The ground-state spin of Ni₁₀Cr₅ as a ring of 5 linked triangles

Sites 1, 2, 4, 5, 7, 8, 10, 11, 13, 14 are Ni²⁺ (s = 1); sites 3, 6, 9, 12, 15 are Cr³⁺ (s = 3/2). H = Σ J Sᵢ·Sⱼ over 20 bonds (model values, cm⁻¹):
J = 20 on 2–3, 5–6, 8–9, 11–12, 14–15
J = 16 on 1–15, 3–4, 6–7, 9–10, 12–13
J = 10 on 1–2, 4–5, 7–8, 10–11, 13–14
J = 8 on 1–3, 4–6, 7–9, 10–12, 13–15
Without diagonalizing, which total spin from 1/2 to 35/2 has the least energy E(S)? M is the total Sᶻ.

Bounds are rounded outwards (lower ones down, upper ones up) unless marked “about”. Differences and the percentage come from the printed bounds.

Lieb–Mattis fails on the loop 1–2–3–1, with its 3 antiferromagnetic bonds. A best collinear state turns 3, 6, 9, 12, 15 down and frustrates 1–2, 4–5, 7–8, 10–11, 13–14, for an energy −380 + 2×50 = −280 and |M| = 5/2. A matrix-product state certifies E(1/2) ≤ −414.38. Any sector with a lower bound above that is out.

Split H − 30M into solvable pieces, whose minima add up to a lower bound. S(A) sums the spins on the sites A, and a ⊗ b → c gives the sizes of two spins and of their sum. M′ is a piece's own M:
  2 S₁·S₁₅ is least at 1 ⊗ 3/2 → 1/2: 2×(−2.5) = −5; likewise S₃·S₄, S₆·S₇, S₉·S₁₀ and S₁₂·S₁₃
  2 S₁·S(2,15) is least at 1 ⊗ 5/2 → 3/2: 2×(−3.5) = −7; likewise S₄·S(3,5), S₇·S(6,8), S₁₀·S(9,11) and S₁₃·S(12,14)
  12 S₃·S(2,4) − 18M′ is least at 3/2 ⊗ 2 → 1/2: 12×(−4.5) − 18×(1/2) = −63; likewise S₆·S(5,7), S₉·S(8,10), S₁₂·S(11,13) and S₁₅·S(1,14)
  4 S(1,2,3)² − 12M′ is least at spin 1/2: 4×0.75 − 12×(1/2) = −3; likewise S(4,5,6)², S(7,8,9)², S(10,11,12)² and S(13,14,15)²
Bonds in several pieces get their full J: 8 + 2 = 10 on 1–2; 12 + 2×2 = 16 on 1–15; 12 + 8 = 20 on 2–3 (and bonds equivalent by symmetry). The pieces' fields total 18 + 12 = 30 on every site. Subtract the squares' s(s+1) terms, 155. The sum is −5×5 − 5×7 − 5×63 − 5×3 − 155 = −545, so at M = S, E(S) ≥ −545 + 30S. That reaches −414.38 at S ≈ 4.35, and excludes S ≥ 9/2.

A moment bound minimizes ⟨H⟩ requiring only ⟨O†O⟩ ≥ 0 for spin polynomials O of a given degree (at degree 3, scalars and vectors on connected sites), and that S² acts as S(S+1) in the moments used. Optimality adds two facts about a sector's lowest state: ⟨[H, Sᵢ·Sⱼ×Sₖ]⟩ = 0, and ⟨[O, [H, O]]⟩ ≥ 0 for O = Σ c Sᵢ·Sⱼ. Certified bounds on E(S) (costs are for S = 1/2), with a dash where one wasn't run:
S | multiplets | degree 1 (21 moments, <0.1 s) ≥ | degree 2 (1134, 4 s) ≥ | + optimality (1134, 5 s) ≥ | + degree 3 (2383, 17 s) ≥ | trial ≤
1/2 | 465,640 | −514.09 | −419.77 | −419.11 | −415.72 | −414.38
3/2 | 837,462 | −514.09 | −417.33 | −416.73 | −413.72 | −412.12
5/2 | 1,051,548 | −512.10 | −411.29 | – | – | –
7/2 | 1,091,090 | −506.52 | −392.98 | – | – | –
The spins not listed are already excluded.

Degree 1 removes none; degree 2 removes S = 5/2 and 7/2; optimality removes none; degree 3 removes S = 3/2. E(1/2) is enclosed to 1.34 cm⁻¹ (0.32% of 414.38). So the ground state has S = 1/2, and not the collinear 5/2. The lowest level of another spin lies between −413.72 + 414.38 = 0.66 and −412.12 + 415.72 = 3.6 cm⁻¹ higher. In H − hM, no higher spin crosses before h = 0.66 cm⁻¹, about 0.71 T at g = 2 (0.9337 cm⁻¹ per tesla).

Uncertified, symmetrized ⟨Sᵢ·Sⱼ⟩ at S = 1/2 in the last relaxation (trial state in brackets), for one bond of each symmetry class: −0.47 (−0.43) on 1–2, 0.13 (0.14) on 1–3, −2.23 (−2.24) on 1–15, −2.19 (−2.19) on 2–3.